30 free fermions in a floor plan of eleven rectangles

· · A · ·
· B C D E
F G · · ·
H I J · ·
K · · · ·

The lettered columns are 3, 1, 2, 1 and 1 wide, and the rows, from the top, 2, 3, 1, 3 and 2 high. Spinless fermions fill the lowest 30 levels λₙ of the continuum −∇² in their union, which has hard walls. Bound each level and the total energy. Is Weyl's two-term formula a bound?

Bounds are rounded outwards (lower ones down, upper ones up). Gaps and percentages come from the printed numbers.

With area 47, the Li–Yau bound on the sum is 2π×30²/47 ≥ 120.3. Cutting the region into rectangles, and freeing each side that isn't entirely wall, lowers every level. A rectangle's levels are π² times the sum of (half-waves/length)² along x and y:

piece | size | hard on | levels/π²
A | 2×2 | left, right, top | (1/2)² + (1/4)² = 5/16; (1/2)² + (3/4)² = 13/16; too high: 1 + (1/4)² = 17/16
B | 1×3 | left, top | (1/2)² + (1/6)² = 5/18; (1/2)² + (1/2)² = 1/2; too high: (1/2)² + (5/6)² = 17/18
CDE | 4×3 | right, bottom | (1/8)² + (1/6)² = 25/576; (3/8)² + (1/6)² = 97/576; (1/8)² + (1/2)² = 17/64; (3/8)² + (1/2)² = 25/64; (5/8)² + (1/6)² = 241/576; (5/8)² + (1/2)² = 41/64; (1/8)² + (5/6)² = 409/576; (7/8)² + (1/6)² = 457/576; too high: (3/8)² + (5/6)² = 481/576
FHK | 3×6 | left, bottom, top | (1/6)² + (1/6)² = 1/18; (1/6)² + (1/3)² = 5/36; (1/6)² + (1/2)² = 5/18; (1/2)² + (1/6)² = 5/18; (1/2)² + (1/3)² = 13/36; (1/6)² + (2/3)² = 17/36; (1/2)² + (1/2)² = 1/2; (1/2)² + (2/3)² = 25/36; (1/6)² + (5/6)² = 13/18; (5/6)² + (1/6)² = 13/18; (5/6)² + (1/3)² = 29/36; too high: (1/2)² + (5/6)² = 17/18
G | 1×1 | right | (1/2)² + 0 = 1/4; too high: (1/2)² + 1 = 5/4
IJ | 3×3 | right, bottom | (1/6)² + (1/6)² = 1/18; (1/6)² + (1/2)² = 5/18; (1/2)² + (1/6)² = 5/18; (1/2)² + (1/2)² = 1/2; (1/6)² + (5/6)² = 13/18; (5/6)² + (1/6)² = 13/18; too high: (1/2)² + (5/6)² = 17/18

Hard partitions raise every level:

piece | size | levels/π²
A | 2×2 | (1/2)² + (1/2)² = 1/2; too high: (1/2)² + 1 = 5/4
BCDE | 5×3 | (1/5)² + (1/3)² = 34/225; (2/5)² + (1/3)² = 61/225; (3/5)² + (1/3)² = 106/225; (1/5)² + (2/3)² = 109/225; (2/5)² + (2/3)² = 136/225; (4/5)² + (1/3)² = 169/225; (3/5)² + (2/3)² = 181/225; (1/5)² + 1 = 26/25; (4/5)² + (2/3)² = 244/225; 1 + (1/3)² = 10/9; too high: (2/5)² + 1 = 29/25
FHK | 3×6 | (1/3)² + (1/6)² = 5/36; (1/3)² + (1/3)² = 2/9; (1/3)² + (1/2)² = 13/36; (2/3)² + (1/6)² = 17/36; (1/3)² + (2/3)² = 5/9; (2/3)² + (1/3)² = 5/9; (2/3)² + (1/2)² = 25/36; (1/3)² + (5/6)² = 29/36; (2/3)² + (2/3)² = 8/9; 1 + (1/6)² = 37/36; (1/3)² + 1 = 10/9; 1 + (1/3)² = 10/9; (2/3)² + (5/6)² = 41/36; too high: 1 + (1/2)² = 5/4
G | 1×1 | too high: 1 + 1 = 2
IJ | 3×3 | (1/3)² + (1/3)² = 2/9; (1/3)² + (2/3)² = 5/9; (2/3)² + (1/3)² = 5/9; (2/3)² + (2/3)² = 8/9; (1/3)² + 1 = 10/9; 1 + (1/3)² = 10/9; too high: (2/3)² + 1 = 13/9

Crouzeix–Raviart levels μₙ on triangles of diameter at most h give 1/λₙ ≤ 1/μₙ + (0.1893h)² (Liu). This proves λ₃₄ ≥ 11.3, which lets the Lehmann–Goerisch method turn 33 piecewise polynomial Ritz functions into lower bounds. Level by level, there are four lower bounds and two upper ones:

n | ≥ cut | ≥ enclosing 8×11 box | ≥ Liu | ≥ Lehmann | ≤ Ritz | ≤ partitioned
1 | 0.42 | 0.23 | 0.87 | 0.8763 | 0.8764 | 1.38
2 | 0.54 | 0.48 | 1.28 | 1.2903 | 1.2904 | 1.50
3 | 0.54 | 0.69 | 1.72 | 1.7323 | 1.7324 | 2.20
4 | 1.37 | 0.88 | 2.05 | 2.0620 | 2.0621 | 2.20
5 | 1.66 | 0.94 | 2.52 | 2.5475 | 2.5476 | 2.68
6 | 2.46 | 1.35 | 3.10 | 3.1284 | 3.1285 | 3.57
7 | 2.62 | 1.45 | 3.15 | 3.1732 | 3.1733 | 4.65
8 | 2.74 | 1.46 | 3.23 | 3.2671 | 3.2672 | 4.67
9 | 2.74 | 1.71 | 4.13 | 4.1888 | 4.1889 | 4.79
10 | 2.74 | 1.92 | 4.53 | 4.5818 | 4.5819 | 4.94
11 | 2.74 | 2.12 | 4.77 | 4.8113 | 4.8114 | 5.49
12 | 2.74 | 2.19 | 4.86 | 4.9122 | 4.9123 | 5.49
13 | 3.08 | 2.54 | 5.16 | 5.2227 | 5.2229 | 5.49
14 | 3.56 | 2.65 | 5.32 | 5.3839 | 5.3840 | 5.49
15 | 3.85 | 2.69 | 5.57 | 5.6585 | 5.6587 | 5.97
16 | 4.12 | 2.79 | 5.89 | 5.9740 | 5.9741 | 6.86
17 | 4.66 | 3.09 | 6.75 | 6.8736 | 6.8738 | 7.42
18 | 4.93 | 3.20 | 7.12 | 7.2292 | 7.2293 | 7.94
19 | 4.93 | 3.42 | 7.15 | 7.2584 | 7.2585 | 7.96
20 | 4.93 | 3.55 | 7.22 | 7.3420 | 7.3422 | 8.78
21 | 6.32 | 3.77 | 7.66 | 7.7849 | 7.7851 | 8.78
22 | 6.85 | 3.93 | 7.86 | 7.9986 | 7.9989 | 10.15
23 | 7.00 | 4.15 | 8.02 | 8.1670 | 8.1673 | 10.27
24 | 7.12 | 4.18 | 8.82 | 9.0414 | 9.0419 | 10.71
25 | 7.12 | 4.32 | 9.55 | 9.7741 | 9.7751 | 10.97
26 | 7.12 | 4.50 | 9.70 | 9.9004 | 9.9023 | 10.97
27 | 7.12 | 4.58 | 9.90 | 10.1254 | 10.1271 | 10.97
28 | 7.83 | 4.61 | 10.21 | 10.4027 | 10.4068 | 10.97
29 | 7.95 | 5.16 | 10.39 | 10.6307 | 10.6318 | 10.97
30 | 8.01 | 5.37 | 10.49 | 10.7189 | 10.7250 | 11.25

Below, bracketing sums the cut and partitioned columns, and the finer Liu row and the last row sum theirs. The other rows are separate runs. Rows with a polynomial degree use Lehmann–Goerisch and Ritz, on meshes that are plain or graded towards the re-entrant corners. Liu's totals are compared with the last upper bound.

method | size | total ≥ | total ≤ | gap/upper | time
bracketing | 6 and 5 pieces | 129 | 206 | 37% | –
Liu, h = 0.75 | 840 edges | 146.8 | – | 19% | 0.2 s
Liu, h = 0.19 | 13872 edges | 178.9 | – | 1.7% | 4.8 s
degree 2 | 257 functions | no bound, as Ritz value 33 is 13.11 | 192.5 | – | 50 ms
degree 3 | 604 functions | no bound, as Ritz value 33 is 11.41 | 183.3 | – | 60 ms
degree 3, graded | 1252 functions | no bound, as Ritz value 33 is 11.36 | 182.8 | – | 0.1 s
degree 5, graded | 5416 functions | 182.057 | 182.078 | 0.012% | 1.1 s

With perimeter 42, Weyl's (47λ − 42√λ)/(4π) = n − 1/2 gives 1.05, 1.49, 1.90, 2.29, 2.66, 3.02, 3.38, 3.73, 4.08, 4.42, 4.76, 5.09, 5.42, 5.75, 6.08, 6.41, 6.73, 7.05, 7.37, 7.69, 8.01, 8.33, 8.64, 8.96, 9.27, 9.58, 9.90, 10.2, 10.5, 10.8. It is over 0.6% too high for n = 1, 2, 3, 4, 5, 7, 8, 12, 13, 14, 15, 16, 19, 20, 21, 22, 23 and 30 and over 0.6% too low for n = 6, 9, 10, 11, 17, 18, 24, 25, 26, 27, 28 and 29, so it bounds the levels from neither side. Its total is 185.